A particle in a polyiamond of 46 triangles

▲A ·· ▲B ·· ▲C ▼D ▲E ▼F ▲G ·· ▲H ·· ··
▼I ▲J ▼K ▲L ▼M ▲N ▼O ▲P ▼Q ▲R ▼S ▲T ▼U
·· ▼V ▲W ▼X ▲Y ▼Z ▲a ▼b ▲c ▼d ▲e ▼f ··
·· ·· ▼g ▲h ▼i ▲j ▼k ▲l ▼m ▲n ▼o ·· ··
·· ·· ·· ▼p ▲q ▼r ·· ▼s ·· ▼t ·· ·· ··

These equilateral triangles of side 1 are joined along their common edges. Bound the lowest eigenvalue λ₁ of the continuum −∇² with hard walls. How much must be known about the higher levels?

Bounds are rounded outwards (lower ones down, upper ones up), and the tabulated levels μ are rounded down and Ritz values up. Gaps come from the printed bounds.

The area is 23√3/2, so Faber–Krahn gives λ₁ ≥ 0.9121. Along the three lattice directions, chord lengths ℓ are at most (7, 5, 5) in O and P; (6, 5, 5) in b; (5, 5, 5) in h. Each chord costs at least π²/ℓ², |∇ψ|² is 2/3 of the three squared derivatives' sum, and no triangle, listed or not, has a smaller Σ1/ℓ² than the first, so λ₁ ≥ (2π²/3)(1/49 + 1/25 + 1/25) ≥ 0.6606.

Crouzeix–Raviart functions are linear on each triangle and match only at edge midpoints. Their lowest level μ obeys μu = 16u − 4s, where s sums u over the other edges of an edge's two triangles. By Collatz–Wielandt, the largest s/u for any positive u on the 57 inner edges bounds μ from below:

edge | u | s | s/u ≤
AI | 3 | 10 | 3.334
BK | 15 | 20 + 36 = 56 | 3.734
CD | 16 | 34 + 25 = 59 | 3.688
CM | 34 | 16 + 49 + 62 = 127 | 3.736
DE | 25 | 16 + 25 + 51 = 92 | 3.680
EF | 25 | 25 + 51 + 16 = 92 | 3.680
EO | 51 | 25 + 25 + 70 + 70 = 190 | 3.726
FG | 16 | 25 + 34 = 59 | 3.688
GQ | 34 | 16 + 62 + 49 = 127 | 3.736
HS | 15 | 36 + 20 = 56 | 3.734
IJ | 10 | 3 + 20 + 14 = 37 | 3.700
JK | 20 | 15 + 10 + 14 + 36 = 75 | 3.750
JV | 14 | 10 + 20 + 22 = 52 | 3.715
KL | 36 | 15 + 20 + 49 + 51 = 135 | 3.750
LM | 49 | 34 + 36 + 51 + 62 = 183 | 3.735
LX | 51 | 36 + 49 + 43 + 63 = 191 | 3.746
MN | 62 | 34 + 49 + 70 + 79 = 232 | 3.742
NO | 70 | 51 + 62 + 79 + 70 = 262 | 3.743
NZ | 79 | 62 + 70 + 78 + 86 = 296 | 3.747
OP | 70 | 51 + 70 + 62 + 79 = 262 | 3.743
PQ | 62 | 34 + 70 + 79 + 49 = 232 | 3.742
Pb | 79 | 70 + 62 + 86 + 78 = 296 | 3.747
QR | 49 | 34 + 62 + 36 + 51 = 183 | 3.735
RS | 36 | 15 + 49 + 51 + 20 = 135 | 3.750
Rd | 51 | 49 + 36 + 63 + 43 = 191 | 3.746
ST | 20 | 15 + 36 + 10 + 14 = 75 | 3.750
TU | 10 | 20 + 14 = 34 | 3.400
Tf | 14 | 20 + 10 + 22 = 52 | 3.715
VW | 22 | 14 + 43 + 24 = 81 | 3.682
WX | 43 | 51 + 22 + 24 + 63 = 160 | 3.721
Wg | 24 | 22 + 43 + 24 = 89 | 3.709
XY | 63 | 51 + 43 + 78 + 64 = 236 | 3.747
YZ | 78 | 79 + 63 + 64 + 86 = 292 | 3.744
Yi | 64 | 63 + 78 + 44 + 54 = 239 | 3.735
Za | 86 | 79 + 78 + 86 + 78 = 321 | 3.733
ab | 86 | 79 + 86 + 78 + 78 = 321 | 3.733
ak | 78 | 86 + 86 + 60 + 59 = 291 | 3.731
bc | 78 | 79 + 86 + 63 + 63 = 291 | 3.731
cd | 63 | 51 + 78 + 63 + 43 = 235 | 3.731
cm | 63 | 78 + 63 + 52 + 42 = 235 | 3.731
de | 43 | 51 + 63 + 22 + 24 = 160 | 3.721
ef | 22 | 14 + 43 + 24 = 81 | 3.682
eo | 24 | 43 + 22 + 23 = 88 | 3.667
gh | 24 | 24 + 44 + 21 = 89 | 3.709
hi | 44 | 64 + 24 + 21 + 54 = 163 | 3.705
hp | 21 | 24 + 44 + 9 = 77 | 3.667
ij | 54 | 64 + 44 + 60 + 34 = 202 | 3.741
jk | 60 | 78 + 54 + 34 + 59 = 225 | 3.750
jr | 34 | 54 + 60 + 12 = 126 | 3.706
kl | 59 | 78 + 60 + 52 + 30 = 220 | 3.729
lm | 52 | 63 + 59 + 30 + 42 = 194 | 3.731
ls | 30 | 59 + 52 = 111 | 3.700
mn | 42 | 63 + 52 + 23 + 18 = 156 | 3.715
no | 23 | 24 + 42 + 18 = 84 | 3.653
nt | 18 | 42 + 23 = 65 | 3.612
pq | 9 | 21 + 12 = 33 | 3.667
qr | 12 | 34 + 9 = 43 | 3.584

So μ ≥ 16 − 4×15/4 = 1, from JK, KL, RS, ST and jk. Liu's bound 1/λ₁ ≤ 1/μ + (0.1893h)² allows for what such functions miss on triangles of side h. With h = 1 it gives λ₁ ≥ 0.9654. From above, take a continuous piecewise linear ψ with these values on the lattice with h = 1/2, where dots lie on the wall:

     ·       ·       ·   ·   ·   ·   ·       ·
   ·   ·   ·   ·   ·   4   6   6   4   ·   ·   ·
 ·   0   ·   2   ·   7  11  12  10   7   ·   1   ·   ·   ·
   ·   1   3   6  10  14  16  16  13   9   5   3   1   ·
     ·   3   7  11  15  18  19  17  14  10   6   2   ·
       ·   4   9  14  17  19  18  16  12   8   4   ·
         ·   5  10  14  16  16  14  12   8   4   ·
           ·   5   9  11  10   9   8   6   4   ·
             ·   4   6   6   ·   3   ·   2   ·
               ·   2   3   ·   ·   ·   ·   ·
                 ·   ·   ·       ·       ·

With Σψ² = 7063 and Σψψ′ = 19510 over neighbouring pairs, λ₁ ≤ 32(21189 − 19510)/(21189 + 19510) ≤ 1.321. On finer meshes, the same two methods give:

h | edges | μ | lower | upper | gap/upper | time
1/2 | 252 | 1.157 | 1.145 | 1.309 | 13% | 10 ms
1/4 | 1056 | 1.1954 | 1.192 | 1.256 | 5.1% | 30 ms
1/8 | 4320 | 1.211 | 1.210 | 1.237 | 2.2% | 0.1 s
1/16 | 17472 | 1.21827 | 1.218 | 1.229 | 0.90% | 1.7 s (also bounding λ₂ to λ₅)

The finest mesh also proves λ₂ ≥ ρ = 2.42. For a normalized trial state u of energy Λ < ρ and a field σ with div σ = −Λu, let η² = ∫|σ − ∇u|². Lehmann–Goerisch gives 1/λ₁ ≤ 1/Λ + ρη²/(Λ²(ρ − Λ)).

degree | triangles | η² | lower | upper Λ | gap/upper | time
2 | 184 | 0.0204 | 1.197 | 1.238 | 3.3% | 30 ms
4 | 184 | 0.0054 | 1.215 | 1.2268 | 0.96% | 40 ms
2 | 320, graded | 0.0026 | 1.2203 | 1.22562 | 0.43% | 30 ms
4 | 456, graded | 2.5×10⁻⁵ | 1.223345 | 1.223396 | 0.0042% | 0.1 s

Keep degree 4 without grading, whose lowest Ritz values are 1.2268, 2.435, 3.527 and 4.151. With n states, ρ must bound level n + 1 and exceed the n-th of these.

n | source of ρ | ρ | λ₁ ≥ | gap/1.2268
1 | two equal discs (Krahn–Szegő) | 1.82 | 1.210 | 1.4%
1 | h = 1/2 | 2.26 | 1.215 | 0.96%
1 | h = 1/4 | 2.37 | 1.215 | 0.96%
1 | h = 1/16 | 2.42 | 1.215 | 0.96%
2 | h = 1/16 | 3.51 | 1.2184 | 0.68%
4 | h = 1/16 | 5.11 | 1.2196 | 0.59%